Ground-state bootstrap of two planar rotors with nematic coupling

The angles φⱼ have period 2π, and nⱼ = −i ∂/∂φⱼ has no cut-off. H = n₁² + n₂² + V, with
  V = −cos 2φ₁ + 0.25 cos(φ₁ − φ₂) − cos 2φ₂ − 0.5 cos(2φ₁ − 2φ₂).
Bound the ground energy E₀ on both sides.

Bounds are rounded outwards (lower ones down, upper ones up). Gaps and growth factors come from the printed numbers, and keep two significant digits.

The ground state is invariant under (φ₁, φ₂) → (−φ₁, −φ₂), (φ₁, φ₂) → (φ₁ + π, φ₂ + π) and (φ₁, φ₂) → (φ₂, φ₁). For an angle θ, write i[H, θ] = 2κm with [θ, m] = i, and V′ = i[m, V]. The stationarity of m sin tθ is the recursion 2κt⟨m cos tθ m⟩ = ⟨V′ sin tθ⟩ − ½κt³⟨cos tθ⟩. For instance, at t = 1:
  θ = 2φ₁: κ = 4, m = 0.5n₁, V′ = sin 2φ₁ − 0.125 sin(φ₁ − φ₂) + 0.5 sin(2φ₁ − 2φ₂)
    ⟨m cos θ m⟩ = (8 − 32⟨cos 2φ₁⟩ − ⟨cos(φ₁ + φ₂)⟩ + 4⟨cos 2φ₂⟩ − 8⟨cos 4φ₁⟩ + ⟨cos(3φ₁ − φ₂)⟩ − 4⟨cos(4φ₁ − 2φ₂)⟩)/128
  θ = 2φ₁ − 2φ₂: κ = 8, m = 0.25n₁ − 0.25n₂, V′ = 0.5 sin 2φ₁ − 0.125 sin(φ₁ − φ₂) − 0.5 sin 2φ₂ + 0.5 sin(2φ₁ − 2φ₂)
    ⟨m cos θ m⟩ = (4 + 4⟨cos 2φ₁⟩ − ⟨cos(φ₁ − φ₂)⟩ + 4⟨cos 2φ₂⟩ − 64⟨cos(2φ₁ − 2φ₂)⟩ − 4⟨cos(4φ₁ − 2φ₂)⟩ + ⟨cos(3φ₁ − 3φ₂)⟩ − 4⟨cos(2φ₁ − 4φ₂)⟩ − 4⟨cos(4φ₁ − 4φ₂)⟩)/256
  θ = φ₁ − φ₂: κ = 2, m = 0.5n₁ − 0.5n₂, V′ = sin 2φ₁ − 0.25 sin(φ₁ − φ₂) − sin 2φ₂ + sin(2φ₁ − 2φ₂)
    ⟨m cos θ m⟩ = (−1 + 8⟨cos(φ₁ + φ₂)⟩ − 4⟨cos(φ₁ − φ₂)⟩ − 4⟨cos(3φ₁ − φ₂)⟩ + ⟨cos(2φ₁ − 2φ₂)⟩ − 4⟨cos(φ₁ − 3φ₂)⟩ − 4⟨cos(3φ₁ − 3φ₂)⟩)/32

For a real periodic F, H is the local energy ε = (H exp F)/exp F plus a positive form in the operators ∂ⱼ − ∂ⱼF. Take
  F = 0.22 cos 2φ₁ − 0.12 cos(φ₁ − φ₂) + 0.22 cos 2φ₂ + 0.04 cos(2φ₁ − 2φ₂)
  ∂₁F = −0.44 sin 2φ₁ + 0.12 sin(φ₁ − φ₂) − 0.08 sin(2φ₁ − 2φ₂)
  ∂₂F = −0.12 sin(φ₁ − φ₂) − 0.44 sin 2φ₂ + 0.08 sin(2φ₁ − 2φ₂)
  ε = −0.2144 − 0.1552 cos 2φ₁ + 0.1056 cos(φ₁ + φ₂) + 0.0292 cos(φ₁ − φ₂) − 0.1552 cos 2φ₂ + 0.0968 cos 4φ₁ − 0.0528 cos(3φ₁ − φ₂) − 0.1656 cos(2φ₁ − 2φ₂) − 0.0528 cos(φ₁ − 3φ₂) + 0.0968 cos 4φ₂ + 0.0352 cos(4φ₁ − 2φ₂) − 0.0192 cos(3φ₁ − 3φ₂) + 0.0352 cos(2φ₁ − 4φ₂) + 0.0064 cos(4φ₁ − 4φ₂)
A sum of squares proves ε ≥ −0.66, so E₀ ≥ −0.66. With more harmonics,
  F = 0.25 cos 2φ₁ − 0.01 cos(φ₁ + φ₂) − 0.13 cos(φ₁ − φ₂) + 0.25 cos 2φ₂ − 0.01 cos 4φ₁ + 0.04 cos(2φ₁ − 2φ₂) − 0.01 cos 4φ₂
  ε = −0.275 − 0.02 cos 2φ₁ + 0.11 cos(φ₁ + φ₂) + 0.0208 cos(φ₁ − φ₂) − 0.02 cos 2φ₂ − 0.035 cos 4φ₁ − 0.0102 cos(3φ₁ + φ₂) − 0.0654 cos(3φ₁ − φ₂) + 0.0065 cos(2φ₁ + 2φ₂) − 0.1631 cos(2φ₁ − 2φ₂) − 0.0102 cos(φ₁ + 3φ₂) − 0.0654 cos(φ₁ − 3φ₂) − 0.035 cos 4φ₂ − 0.02 cos 6φ₁ + 0.0004 cos(5φ₁ + φ₂) + 0.0052 cos(5φ₁ − φ₂) + 0.04 cos(4φ₁ − 2φ₂) − 0.0208 cos(3φ₁ − 3φ₂) + 0.04 cos(2φ₁ − 4φ₂) + 0.0004 cos(φ₁ + 5φ₂) + 0.0052 cos(φ₁ − 5φ₂) − 0.02 cos 6φ₂ + 0.0008 cos 8φ₁ − 0.0032 cos(6φ₁ − 2φ₂) + 0.0064 cos(4φ₁ − 4φ₂) − 0.0032 cos(2φ₁ − 6φ₂) + 0.0008 cos 8φ₂
Now ε ≥ −0.54, so E₀ ≥ −0.54.

At level L, an operator O combines products of up to L of V's exponentials, and of up to L − 1 with one nⱼ. Every state has ⟨O†O⟩ ≥ 0, and the ground state is stationary and has ⟨O†[H, O]⟩ ≥ 0 too. The least and greatest ⟨H⟩ that they allow bound E₀, by exactly checked semidefinite duals. The gap is from the lower bound to the best trial energy, relative to the energy gained from V, −E₀ ≈ 0.316.

L | operators | lower, from ⟨O†O⟩ alone | lower | upper | gap | seconds
1 | 11 | −0.627 | −0.418 | none | 0.32 | 0.1
2 | 47 | −0.326 | −0.31596 | 0.915 | 0.0013 | 0.6
3 | 119 | −0.31566 | −0.315533570 | 0.564 | 4.1×10⁻⁸ | 6

Trial states give E₀ ≤ −0.275 (a product state) and E₀ ≤ −0.315533557 (all |nⱼ| ≤ 15). The bootstrap's upper bound can't pass about −0.041, the ground energy with n shifted by (0.5, 0.5), whose commutators are the same. With constraints left out at level 2:

restriction | lower | distance from the best trial energy grows by
no exponential multiplies an nⱼ | −0.326 | ×25
⟨O†[H, O]⟩ ≥ 0 only at level 1, stationarity kept | −0.3216 | ×14
no new operator uses 2φ₁ or 2φ₂ | −0.374 | ×140
no new operator uses 2φ₁ − 2φ₂ | −0.3192 | ×8.6
no new operator uses φ₁ − φ₂ | −0.328 | ×29

The constraints bound other means too. The last two columns are uncertified.

mean of | certified at level 2, with ⟨H⟩ ≤ the trial energy | an optimum of ⟨O†O⟩ ≥ 0 at level 1 | product state
cos(2φ₁ − 2φ₂) | [0.1295, 0.1370] | 0.26 | 0.070
cos(φ₁ − φ₂) | [−0.249, −0.203] | −0.45 | 0 within 10⁻⁴
cos 2φ₁ | [0.2693, 0.2783] | 0.43 | 0.27
n₁² | [0.170, 0.185] | 0.24 | 0.15
n₁n₂ | [−0.0289, −0.0248] | −0.031 | 0 within 10⁻⁴

Second-order perturbation theory gives −0.2813, which is provably too high.